An exciton in one subband of a thick well in a magnetic field

The attraction v is the mean of 1/√(r² + z²) over a Gaussian separation z with standard deviation w = 0.5. In excitonic units the relative motion in the continuum plane has H = −½∇² + V, with V = −v + 0.125r² for equal masses and zero pseudomomentum in a field B = 1. Enclose E, the second level with angular momentum m = 0.

Bounds are rounded outwards (lower ones down, upper ones up), and coefficients so as to lower each tangent and raise the parabola. Gaps and percentages come from the printed numbers.

Near 0, v ≈ 1.596 ln(1.060/r), and far out v ≈ 1/r − 0.125/r³. Since V ≥ −1/r, the Coulomb level with one node, n = 3/2, gives E ≥ −1²/(2·1.5²) = −2/9. V is convex in 1/r, so it lies above its tangent at r = 1.4, 0.674 − 1.551/r. Hence E ≥ 0.674 − 1.551²/(2·1.5²) ≥ 0.139. V is concave in r², so it lies below the parabola −0.6295 + 0.1636r² that touches at r = 2.3. Its frequency is ω = √0.3272, so E ≤ −0.6295 + 3ω ≤ 1.0866.

Some values, each from the unrounded v:
r | r·v | V | tangent | parabola
0.06 | 0.276 | −4.60 | −25.2 | −0.629
0.2 | 0.554 | −2.77 | −7.08 | −0.623
0.5 | 0.790 | −1.55 | −2.43 | −0.589
1 | 0.913 | −0.788 | −0.877 | −0.466
2 | 0.972 | 0.0139 | −0.102 | 0.0249
3 | 0.987 | 0.796 | 0.157 | 0.843
5 | 0.995 | 2.93 | 0.364 | 3.46
10 | 0.999 | 12.4 | 0.519 | 15.7

Temple's E ≥ ⟨H⟩ − variance/(ρ − ⟨H⟩) needs a floor ρ under all but two levels of m = 0. The tangent at r = 2, with n = 5/2, gives 1.475 − 2.923²/(2·2.5²) ≥ 0.791, which is below E. Counting nodes in a staircase below V gives ρ = 1.88.

Lehmann's and Ritz's bounds from (1 + αr)exp(−αr), with a geometric sequence of α chosen afresh in each row. The moments (uncertified) are Ritz's, and the variance is that of the mixture with the highest Temple bound. Gaps are relative to the last ⟨v⟩.
functions | first α | ratio | ⟨r⟩ | ⟨v⟩ | variance | lower | upper | gap/⟨v⟩ | seconds, given the α
2 | 1.4 | 1.2 | 2.04 | 0.778 | 0.23 | 0.64 | 0.88 | 0.34 | 0.05
3 | 1.7 | 1.2 | 2.00 | 0.725 | 0.12 | 0.71 | 0.83 | 0.17 | 0.04
4 | 2 | 1.2 | 1.97 | 0.725 | 0.055 | 0.773 | 0.809 | 0.051 | 0.05
6 | 1 | 1.2 | 2.04 | 0.700 | 0.022 | 0.7934 | 0.8004 | 0.010 | 0.07
9 | 1 | 1.2 | 2.03 | 0.701 | 0.0015 | 0.79756 | 0.79826 | 0.0010 | 0.09
13 | 0.9 | 1.2 | 2.03 | 0.701 | 2.3e-4 | 0.79801 | 0.79823 | 3.1e-4 | 0.1
18 | 1 | 1.2 | 2.03 | 0.701 | 2.2e-5 | 0.798201 | 0.798222 | 3.0e-5 | 0.2

So 0.798201 ≤ E ≤ 0.798222. Half of the variance comes from r < 0.90 with two functions, and from r < 0.0025 with 18. Relative to ⟨v⟩, the earlier lower bounds fall short of the best upper one by 146% (Coulomb) and 94% (tangent).

Varying w:
w | tangent | parabola | lower | upper
0.175 | 0.103 | 1.0793 | 0.66269 | 0.66309
0.35 | 0.123 | 1.082 | 0.74664 | 0.74692
0.5 | 0.139 | 1.0866 | 0.79820 | 0.79823
0.7 | 0.162 | 1.0946 | 0.85117 | 0.85130
1.4 | 0.243 | 1.1274 | 0.97172 | 0.97178